Lower bounds from smaller clusters, for charges (+4, −3, +3, −3) of masses (∞, 3, 1, 1) in a plane

Four point charges move in a continuous plane, with H = Σ pᵢ²/2mᵢ + Σᵢ<ⱼ qᵢqⱼ/rᵢⱼ and ħ = 1. Particles 1 to 4 have charges +4, −3, +3, −3 and masses ∞, 3, 1, 1. E is the bottom of the spectrum. Labels such as 12 name groups of particles. Bound E by splitting H.

Bounds are rounded outwards (lower ones down, upper ones up). Gaps, and percentages of them, come from the printed numbers.

If H is split into pieces, E is at least the sum of their ground energies. An attraction −g/r with kinetic energy νk²/2, where the momentum k is conjugate to the separation, has the ground energy −2g²/ν. An isolated pair has ν = 1/mᵢ + 1/mⱼ:
attracting pairs | g | ν | energy alone
12 | 12 | 1/3 | −864
14 | 12 | 1 | −288
23 | 9 | 4/3 | −121.5
34 | 9 | 2 | −81

Drop the repulsions (13, 24) and divide each particle's kinetic energy equally among its attractions. Rounded down, the pairs get ν₁₂ = 1/6; ν₁₄ = 0.5; ν₂₃ = 2/3; ν₃₄ = 1, so E ≥ −2[144/(1/6) + 144/0.5 + 81/(2/3) + 81/1] = −2709.0. Better, particle 2 gives all to 12; 3 gives 0.6 to 23 and 0.4 to 34; 4 gives 0.8 to 14 and 0.2 to 34. Then ν₁₂ = 1/3; ν₁₄ = 0.8; ν₂₃ = ν₃₄ = 0.6, and E ≥ −2[144/(1/3) + 144/0.8 + 2 × 81/0.6] = −1764.0.

Any combination Σcₙpₙ with cⱼ − cᵢ = 1 (and c₁ = 0) is conjugate to the separation of i and j. A semidefinite program picks
k₁₂ = p₂ + 0.164p₃ + 0.024p₄, ν₁₂ = 0.327
k₁₄ = 0.004p₂ + 0.166p₃ + p₄, ν₁₄ = 0.841
k₂₃ = −0.085p₂ + 0.915p₃ + 0.109p₄, ν₂₃ = 0.771
k₃₄ = −0.01p₂ − 0.595p₃ + 0.405p₄, ν₃₄ = 0.905
To three decimals, Σνk² is 0.333p₂² + 0.998p₃² + 0.999p₄² − 0.001p₂·p₃ + 0.001p₂·p₄ − 0.001p₃·p₄, and twice the kinetic energy is 0.333p₂² + p₃² + p₄². Unrounded, the latter minus the former is positive semidefinite. So E ≥ −2[144/0.327 + 144/0.841 + 81/0.771 + 81/0.905] ≥ −1612.4.

A triple can also keep part of a repulsion. Each takes a positive part of the kinetic form, which fixes its three ν (rounded here, with their shares of the isolated values; the rest of each is spent in triples that lack that pair). Its energy is at least inf (hφ)/φ for its Hamiltonian h and any φ > 0 (Barta). Here log φ is a polynomial of 255 terms in compactified distances, and Bernstein expansions verify the infimum. With optimized shares:
124: potential −6.24/r₁₂ − 9.72/r₁₄ + 9/r₂₄, with ν₁₂ = 0.1719 (52%), ν₁₄ = 0.5201 (52%), ν₂₄ = 0.5988 (45%). Its pair 12 alone would have −453.0, and the triple is above −464.84.
123: potential −5.76/r₁₂ − 9/r₂₃ + 9.12/r₁₃, with ν₁₂ = 0.1614 (48%), ν₂₃ = 0.5431 (41%), ν₁₃ = 0.2336 (23%). Its pair 12 alone would have −411.1, and the triple is above −415.35.
134: potential −2.28/r₁₄ − 9/r₃₄ + 2.88/r₁₃, with ν₁₄ = 0.4442 (44%), ν₃₄ = 1.8242 (91%), ν₁₃ = 0.5562 (56%). Its pair 34 alone would have −88.81, and the triple is above −90.50.
No attraction goes to 234. So E ≥ −464.84 − 415.35 − 90.50 ≥ −970.7.

From above, 200 correlated Gaussians give E ≤ −949.2, in ball arithmetic. Relative to that energy:
pieces | E ≥ | gap | seconds
pairs, equal shares | −2709.0 | 185% | –
pairs, tuned shares | −1764.0 | 86% | –
pairs, mixed momenta | −1612.4 | 70% | 0.04
triples | −970.7 | 2.3% | 120
Thus −970.7 ≤ E ≤ −949.2, from the row for triples. Triples close 97% of the gap that pairs leave.

The rest is uncertified. The triples' own trial energies add up to −962.8, so up to about 37% of their gap comes from bounding them, and the rest from the splitting. With the repulsions dropped, the best triples would give about −1570. In the Gaussian state the repulsion is 100 (13) and 112 (24), or 32% of the pairs' gap of 663.2. Each triple's mean in that state exceeds its bound. The last column is the loss, relative to |E|, of the best splitting without that triple and its copies.
triple | mean | excess, over all copies | loss without it
124 | −456.77 | 8.07 | 23%
123 | −406.46 | 8.89 | 15%
134 | −86.05 | 4.45 | 3.4%

The relaxations' optimal ⟨1/r⟩, beside the Gaussian state's:
pairs | coupling | pairs' optimum | triples' optimum | Gaussians
12 | −12 | 147 | 140 | 143
13 | +12 | dropped | 11 | 8.35
14 | −12 | 57.1 | 20 | 13.7
23 | −9 | 46.7 | 13 | 8.60
24 | +9 | dropped | 16 | 12.4
34 | −9 | 39.8 | 18 | 17.1